Lower bounds from smaller clusters, for a negative biexciton with hole mass 1 and electron masses 10, 10 and 2 in a plane

Five point charges move in a continuous plane, with H = Σ pᵢ²/2mᵢ + Σᵢ<ⱼ qᵢqⱼ/rᵢⱼ and ħ = 1. Particles 1 to 5 have charges −1, −1, −1, +1, +1 and masses 10, 10, 2, 1, 1. E is the bottom of the spectrum, at zero total momentum, with identical particles symmetric in space. Labels such as 14 name groups of particles. Bound E by splitting H.

Bounds are rounded outwards (lower ones down, upper ones up). Gaps, and percentages of them, come from the printed numbers.

If H is split into pieces, E is at least the sum of their ground energies. An attraction −g/r with kinetic energy νk²/2, where the momentum k is conjugate to the separation, has the ground energy −2g²/ν. An isolated pair has ν = 1/mᵢ + 1/mⱼ:
attracting pairs | g | ν | energy alone
14, 15, 24, 25 | 1 | 1.1 | −20/11
34, 35 | 1 | 1.5 | −4/3

Drop the repulsions (12, 13, 23, 45) and divide each particle's kinetic energy equally among its attractions. Rounded down, the pairs get ν₁₄ = ν₁₅ = ν₂₄ = ν₂₅ = 0.3833; ν₃₄ = ν₃₅ = 7/12, so E ≥ −2[4 × 1/0.3833 + 2 × 1/(7/12)] ≥ −27.729. Better, particle 1 gives 0.5 to 14 and 0.5 to 15; 2 gives 0.5 to 24 and 0.5 to 25; 3 gives 0.5 to 34 and 0.5 to 35; 4 gives 0.4 to 14, 0.4 to 24 and 0.2 to 34; 5 gives 0.4 to 15, 0.4 to 25 and 0.2 to 35. Then ν₁₄ = ν₁₅ = ν₂₄ = ν₂₅ = ν₃₄ = ν₃₅ = 0.45, and E ≥ −2[6 × 1/0.45] ≥ −26.667.

At zero total momentum p₁ can be eliminated, and any combination Σcₙpₙ with cⱼ − cᵢ = 1 (and c₁ = 0) is conjugate to the separation of i and j. A semidefinite program picks
k₁₄ = 0.286p₂ + 0.324p₃ + p₄ + 0.194p₅, ν₁₄ = 0.608
k₁₅ = 0.286p₂ + 0.324p₃ + 0.194p₄ + p₅, ν₁₅ = 0.608
k₂₄ = −0.286p₂ + 0.038p₃ + 0.714p₄ − 0.092p₅, ν₂₄ = 0.608
k₂₅ = −0.286p₂ + 0.038p₃ − 0.092p₄ + 0.714p₅, ν₂₅ = 0.608
k₃₄ = −0.558p₃ + 0.442p₄ − 0.085p₅, ν₃₄ = 0.753
k₃₅ = −0.558p₃ − 0.085p₄ + 0.442p₅, ν₃₅ = 0.753
To three decimals, Σνk² is 0.199p₂² + 0.598p₃² + 1.099p₄² + 1.099p₅² + 0.199p₂·p₃ + 0.199p₂·p₄ + 0.199p₂·p₅ + 0.199p₃·p₄ + 0.199p₃·p₅ + 0.199p₄·p₅, and twice the kinetic energy is 0.2p₂² + 0.6p₃² + 1.1p₄² + 1.1p₅² + 0.2p₂·p₃ + 0.2p₂·p₄ + 0.2p₂·p₅ + 0.2p₃·p₄ + 0.2p₃·p₅ + 0.2p₄·p₅. Unrounded, the latter minus the former is positive semidefinite. So E ≥ −2[4 × 1/0.608 + 2 × 1/0.753] ≥ −18.470.

A triple can also keep part of a repulsion. Each takes a positive part of the kinetic form, which fixes its three ν (rounded here, with their shares of the isolated values; the rest of each is spent in triples that lack that pair). Its energy is at least inf (hφ)/φ for its Hamiltonian h and any φ > 0 (Barta). Here log φ is a polynomial of 255 terms in compactified distances, and Bernstein expansions verify the infimum. With optimized shares:
145 (and likewise 245): potential −0.29/r₁₄ − 0.29/r₁₅ + 0.38/r₄₅, with ν₁₄ = 0.2143 (19%), ν₁₅ = 0.2143 (19%), ν₄₅ = 0.0763 (3.8%). Its pair 14 alone would have −0.7849, and the triple is above −0.7958.
345: potential −0.16/r₃₄ − 0.16/r₃₅ + 0.24/r₄₅, with ν₃₄ = 0.1894 (13%), ν₃₅ = 0.1894 (13%), ν₄₅ = 0.0017 (0.085%). Its pair 34 alone would have −0.2703, and the triple is above −0.2718.
124 (and likewise 125): potential −0.4/r₁₄ − 0.4/r₂₄ + 0.5/r₁₂, with ν₁₄ = 0.3804 (35%), ν₂₄ = 0.3804 (35%), ν₁₂ = 0.0096 (4.8%). Its pair 14 alone would have −0.8412, and the triple is above −0.9580.
134 (and likewise 135, 234, 235): potential −0.31/r₁₄ − 0.42/r₃₄ + 0.5/r₁₃, with ν₁₄ = 0.2677 (24%), ν₃₄ = 0.4666 (31%), ν₁₃ = 0.0514 (8.6%). Its pair 34 alone would have −0.7561, and the triple is above −0.7663.
So E ≥ −2 × 0.7958 − 0.2718 − 2 × 0.9580 − 4 × 0.7663 ≥ −6.845.

From above, 300 correlated Gaussians give E ≤ −4.427, in ball arithmetic. Relative to that energy:
pieces | E ≥ | gap | seconds
pairs, equal shares | −27.729 | 526% | –
pairs, tuned shares | −26.667 | 502% | –
pairs, mixed momenta | −18.470 | 317% | 0.03
triples | −6.845 | 55% | 120
Thus −6.845 ≤ E ≤ −4.427, from the row for triples. Triples close 83% of the gap that pairs leave.

The rest is uncertified. The triples' own trial energies add up to −6.767, so up to about 3.2% of their gap comes from bounding them, and the rest from the splitting. With the repulsions dropped, the best triples would give about −17.4. In the Gaussian state the repulsion is 1.70 (12), 2.16 (13, 23) and 1.69 (45), or 40% of the pairs' gap of 14.043. Each triple's mean in that state exceeds its bound. The last column is the loss, relative to |E|, of the best splitting without that triple and its copies.
triple | mean | excess, over all copies | loss without it
145 (×2) | −0.4721 | 0.6474 | 18%
345 | 0.0230 | 0.2948 | 1.7%
124 (×2) | −0.7338 | 0.4484 | 49%
134 (×4) | −0.5097 | 1.0264 | 71%

The relaxations' optimal ⟨1/r⟩, beside the Gaussian state's:
pairs | coupling | pairs' optimum | triples' optimum | Gaussians
12 | +1 | dropped | 1.4 | 1.70
13, 23 | +1 | dropped | 0.95 | 1.08
14, 15, 24, 25 | −1 | 6.58 | 3.3 | 2.82
34, 35 | −1 | 5.31 | 2.3 | 1.57
45 | +1 | dropped | 0.85 | 1.69